Is there a gap in the area-weighted Motzkin chain?

Each site of an infinite chain has the states |0⟩, |u⟩, |d⟩, and H = Σhᵢ, where hᵢ acts on 2 consecutive sites as P₁ + P₂ + P₃, with orthogonal projectors on
P₁: 2|0u⟩ − |u0⟩
P₂: 2|d0⟩ − |0d⟩
P₃: 2|00⟩ − |ud⟩
Bound Δ, the infimum of the positive spectrum over all finite defects and domain walls between zero-energy states.

All bounds are rounded outwards (lower ones down, upper ones up).

The moves conserve the count N(u) − N(d). Up to period 3, the repeating patterns on which no term acts are u and d.

Upper bounds. H maps a finite defect in such patterns only to other shapes and positions of it, and any positive level among these is at least Δ (z is the Bloch phase per step, tried at ±1). A search of hundreds of defects for low levels gave these examples:
- …uuu 0 uuu… only hops, in steps of 1. On it 5H = 5 − 2z − 2z⁻¹. At z = 1 this is 1/5.
- …uuu dd uuu… reaches more than 1000 shapes. Keeping 3, 10, 40, 200, 1000 of them, always adding the narrowest neighbour (widths up to 3, 4, 6, 10, 18), and minimizing ⟨H²⟩/⟨H⟩, which ignores zero modes, gives Δ ≤ 0.421, 0.139, 0.0312, 0.0214, 0.0214, the last at z = 1.

On 3 sites, h₁+h₂ splits the strings on which it acts into connected classes:
000 0ud u0d ud0: [[8,−2,0,−2], [−2,5,−2,0], [0,−2,2,−2], [−2,0,−2,5]]/5, eigenvalues 0, 1 (×2), 2
00u 0u0 u00 uud udu (and 1 more with this spectrum): [[8,−2,0,0,−2], [−2,5,−2,0,0], [0,−2,5,−2,0], [0,0,−2,1,0], [−2,0,0,0,1]]/5, characteristic polynomial x(625x⁴ − 2500x³ + 3150x² − 1300x + 89), eigenvalues 0, 0.0847, 0.650, 1.35, 1.92
0uu u0u uu0 (and 1 more with this spectrum): [[4,−2,0], [−2,5,−2], [0,−2,1]]/5, eigenvalues 0, 3/5, 7/5
0du d0u du0: [[1,−2,0], [−2,8,−2], [0,−2,1]]/5, eigenvalues 0, 1/5, 9/5

Lower bounds. Let εₘ be the least nonzero level of m consecutive terms with open ends. Terms more than 1 apart commute, so their products are ≥ 0, and ‖h‖ ≤ 1. Squaring the block and adding its translates, as Knabe did, then gives Δ ≥ (mεₘ − 1)/(m − 1), which no length below makes positive. A semidefinite program also looks for a γ for which H² − γH splits into positive m-term pieces and positive distant products, so Δ ≥ γ.
m | largest matrix | εₘ ≥ | in the class of | unknowns in the program | γ | seconds
2 | 5 | 0.0847 | 00u | 3 | fails (≈ −0.73) | 0.02
3 | 12 | 0.0202 | 00du | 35 | fails (≈ −0.16) | 0.04
4 | 30 | 0.00514 | 000du | 300 | fails (≈ −0.061) | 0.2
5 | 76 | 0.00100 | 0000du | 2394 | fails (≈ −0.030) | 7
6 | 196 | 0.000191 | 00000du | – | not run | 0.2

So Δ ≤ 0.0214, and none of these lower bounds is positive.